Contact forces on a line: energy bounds for AAABC with masses 1 : 3 : 1

Particles on a continuous line, at zero total momentum, have H = Σpᵢ²/2mᵢ − Σgᵢⱼ δ(xᵢ − xⱼ), with ħ = 1, masses m_A = 1, m_B = 3 and m_C = 1, and couplings g_AA = 0, g_AB = 1, g_AC = 0 and g_BC = 2. Like particles are bosons. Bound the bottom E of the spectrum of AAABC, and test its stability.

Bounds given as decimals are rounded outwards (lower ones down, upper ones up), and decimal values of ε down. Percentages come from the printed numbers.

Pairs. If the kinetic energy is shared out as Σaᵢⱼpᵢⱼ², with pᵢⱼ conjugate to xᵢ − xⱼ, each attractive pair contributes at least −g²/4a. With μ the reduced mass, the naive a = 1/(8μ) drops the pairs' overall motion, and Hall and Post's a = (mᵢ + mⱼ)/(2μΣm) does not. Their optimized version also mixes spectators' momenta into each pᵢⱼ (particles are numbered alphabetically). Percentages are gaps to the best upper bound, relative to its size.
The attractive pairs AB and BC get a = (1/6, 1/6) and E ≥ 3 × (−3/2) − 6 = −21/2 (293%), or a = (8/21, 8/21) and E ≥ 3 × (−21/32) − 21/8 = −147/32 (72%). With p₁₄ = (p₁ − p₄)/2 − (233/594)(p₂ + p₃) − (59/132)p₅ and p₄₅ = (p₄ − p₅)/2 + (17/55)(p₁ + p₂ + p₃), the shares can be a = (0.62775, 0.66133), rounded down, and E ≥ −2.707 (1.4%).

Orderings. Cut space into the orderings of the particles, and split each contact's g into shares y and y′ for the two orderings that meet there. In one ordering, give the particles numbers u that step up by y from left to right. Completing the squares |∂ᵢΨ + 2mᵢuᵢΨ|², with Σmu shifted to 0, absorbs those shares and leaves the energy ε = −2[Σmu² − (Σmu)²/Σm], so E ≥ min ε. One choice is y = g/2. Another is Barta's, 2mᵢuᵢ = −∂ᵢ ln ψ for ψ = exp(−Σκᵢⱼ|xᵢ − xⱼ|) with κ = μg, and then ε is ψ's local energy. Mirror images are counted together.
Here κ = 0 (AA), 3/4 (AB), 0 (AC) and 3/2 (BC).
ordering | ε for y = g/2 | 2mu from ψ | its ε
AAABC | −24/7 | −3/4, −3/4, −3/4, 3/4, 3/2 | −33/16
AAACB | −24/7 | −3/4, −3/4, −3/4, −3/2, 15/4 | −69/16
AABAC | −2 | −3/4, −3/4, −3/4, 3/4, 3/2 | −33/16
AABCA | −33/7 | −3/4, −3/4, −3/4, 3/2, 3/4 | −33/16
AACAB | −6/7 | −3/4, −3/4, −3/2, −3/4, 15/4 | −69/16
AACBA | −33/7 | −3/4, −3/4, −3/2, 9/4, 3/4 | −45/16
ABAAC | −12/7 | −3/4, −9/4, 3/4, 3/4, 3/2 | −45/16
ABACA | −12/7 | −3/4, −9/4, 3/4, 3/2, 3/4 | −45/16
ACAAB | −6/7 | −3/4, −3/2, −3/4, −3/4, 15/4 | −69/16
BAAAC | −6/7 | −15/4, 3/4, 3/4, 3/4, 3/2 | −69/16
Halving is limited by AABCA, where u = (0, 0, 1/2, 3/2, 3/2) and E ≥ −2[21/4 − (9/2)²/7] = −33/7 (77%). Barta's choice is limited by AAACB, and gives E ≥ −69/16 (62%).

Best shares. Maximizing min ε, with y + y′ ≥ g at each contact, is a convex problem, whose solution is rounded here. The last column compares its multipliers with the orderings' probabilities in the best one-term trial state, each rounded so that they add up to 1.
ordering | y | ε | probability
AAABC | 0, 0, 0.417, 0.92 | −2.705 | 0.124 / 0.124
AAACB | 0, 0, −0.281, 1.08 | −2.710 | 0.081 / 0.062
AABAC | 0, 0.308, 0.583, 0.392 | −2.707 | 0.107 / 0.114
AABCA | 0, 0.31, 0.973, −0.392 | −2.704 | 0.200 / 0.228
AACAB | 0, −0.277, 0.281, 0.797 | −2.707 | 0.061 / 0.047
AACBA | 0, −0.337, 1.027, 0.203 | −2.709 | 0.177 / 0.189
ABAAC | 0.199, 0.692, 0, 0.334 | −2.704 | 0.064 / 0.063
ABACA | 0.201, 0.69, 0.337, −0.334 | −2.709 | 0.122 / 0.126
ACAAB | −0.274, 0.277, 0, 0.799 | −2.704 | 0.042 / 0.031
BAAAC | 0.801, 0, 0, 0.274 | −2.705 | 0.022 / 0.016
So E ≥ −2.710, and with six decimals in y, E ≥ −2.707 (1.4%, 0.09 s).

Upper bounds. The state exp(−Σ c × gap between neighbours) is continuous if each rate c depends only on the two groups that the gap separates, and an ordering then has weight Π1/c, as does its mirror image.
Barta's ψ has c = 3/4 (A|AABC), 15/4 (B|AAAC), 3/2 (C|AAAB), 3/2 (AA|ABC), 3 (AB|AAC), 9/4 (AC|AAB) and 9/4 (BC|AAA), and the weighted mean of its ε gives E ≤ −21/8. Rates (0.85, 3.4, 1.7, 1.6, 2.9, 2.4, 2.2) give −2.655, and a sum of six such terms gives −2.669 (5.4 s).

Result. The same method bounds the fragments, whose energies are the break-up thresholds. For the whole cluster, −2.707 ≤ E ≤ −2.669. The thresholds obey E(AABC) ≥ −2.298, E(ABC) + E(AA) ≥ −1.895, E(AAA) + E(BC) ≥ −1.500 and E(AAAB) ≥ −1.159, and the rest are no lower than the last, so AAABC is stable by at least 0.37.